Quantum Max Cut on a graph with 8 vertices and 16 edges

On 8 qubits, hᵢⱼ = (1 − SWAPᵢⱼ)/2 projects on a singlet. Bound the top eigenvalue λ of Σ hᵢⱼ over the 16 edges 1–2, 1–3, 1–8, 2–3, 2–4, 2–7, 3–4, 3–6, 3–8, 4–5, 4–7, 5–6, 5–7, 6–7, 6–8, 7–8.

Bounds are rounded outwards (lower ones down, upper ones up). Percentages come from the printed bounds, and the share of λ that the matching achieves is rounded down.

Any state's score bounds λ from below. A maximum cut, {1,4,6,7} | {2,3,5,8}, misses 2–3, 3–8, 4–7, 6–7, and scores 12/2 as a product state. Singlets on the matching 1–8, 2–7, 3–6, 4–5 leave 1/4 on the other edges, and score 4 + 12/4 = 7.

From above, a star of d edges has Σh ≤ (d+1)/2, so the positive parts of 2⟨h⟩ − 1 form a fractional matching. Its dual, yᵢ + yⱼ ≥ 1 with y = 1/2 on every vertex, gives λ ≤ (16 + 4)/2 = 10.

Squares of Hermitian operators are nonnegative, and expand by h² = h and {hᵢⱼ, hᵢₖ} = (hᵢⱼ + hᵢₖ − hⱼₖ)/2. Images are under the 4 symmetries generated by (2 8)(4 6) and (1 5)(2 4)(3 7)(6 8).
  (9 − 5(h₁₂ + h₁₃ + h₁₈))² = 81 − 40(h₁₂ + h₁₃ + h₁₈) − 12.5(h₂₃ + h₂₈ + h₃₈), weight 31, 2 images
  (10 − 5(h₁₂ + h₂₇) − 4(h₂₃ + h₂₄))² = 100 − 42.5(h₁₂ + h₂₇) − 36(h₂₃ + h₂₄) − 10(h₁₃ + h₁₄ + h₃₇ + h₄₇) − 12.5h₁₇ − 8h₃₄, weight 33, 4 images
  (9 − 3(h₁₃ + h₂₃ + h₃₈) − 4(h₃₄ + h₃₆))² = 81 − 24(h₁₃ + h₂₃ + h₃₈) − 30(h₃₄ + h₃₆) − 4.5(h₁₂ + h₁₈ + h₂₈) − 6(h₁₄ + h₁₆ + h₂₄ + h₂₆ + h₄₈ + h₆₈) − 8h₄₆, weight 38, 2 images
The weighted sum is ≥ 0, with constant 2×31×81 + 4×33×100 + 2×38×81 = 24378. Dropping non-edges, each coefficient of −h should reach 2814:
  1–2, 1–8, 4–5, 5–6: 31×40 + 33×42.5 + 38×4.5 = 2813.5, short by 0.5 each
  1–3, 5–7: 31×40 + 2×33×10 + 38×24 = 2812, short by 2 each
  2–3, 3–8, 4–7, 6–7: 31×12.5 + 33×36 + 33×10 + 38×24 = 2817.5
  2–4, 6–8: 2×33×36 + 2×38×6 = 2832
  2–7, 3–4, 3–6, 7–8: 33×42.5 + 33×8 + 38×30 = 2806.5, short by 7.5 each
Since h ≤ 1, λ ≤ (24378 + 36)/2814 < 8.6760.

Diagonalization certifies 8.24713 ≤ λ ≤ 8.24714. Measured from the lower end, the stars are 21% off and these squares 5.2%. At level k of a hierarchy, a semidefinite program finds the best sum of squares of degree-k polynomials in Paulis or swaps:
  Pauli level 1 (11 moments): λ ≤ 10.7501, 30% off
  swap level 1 (77 moments): λ ≤ 8.2783, 0.38% off
  Pauli level 2 (77 moments): λ ≤ 8.2523, 0.063% off
  swap level 1 plus products of two edges (208 moments, 0.3 s): λ ≤ 8.24714, <0.001% off

Uncertified ⟨h⟩ at swap level 1 (in brackets, the top eigenstate), for one edge of each symmetry class: 0.71 (0.72) on 1–2, 0.34 (0.30) on 1–3, 0.33 (0.35) on 2–3, 0.37 (0.33) on 2–4, 0.67 (0.68) on 2–7. The relaxation puts 7.504 on the 21 pairs within {1,2,3,4,6,7,8}, where a total spin ≥ 1/2 allows (7 − 1)(7 + 3)/8 = 7.5. That constraint with its symmetry images gives 8.2780, closing 1% of the gap.

Total spin 4 scores 0. For each lower total spin S, the top eigenvalue, and its bound from swap level 1 with ⟨hS²⟩ = S(S+1)⟨h⟩ imposed:
  S = 3, irrep [7,1], dimension 8 − 1 = 7: 3.5; bound 3.501
  S = 2, irrep [6,2], dimension 28 − 8 = 20: 6.087; bound 6.121
  S = 1, irrep [5,3], dimension 56 − 28 = 28: 7.344; bound 7.555
  S = 0, irrep [4,4], dimension 70 − 56 = 14: 8.247; bound 8.263
Only S = 0 has a bound reaching λ.

By the printed squares alone, the matching achieves 7/8.6760 ≥ 80.6% of λ.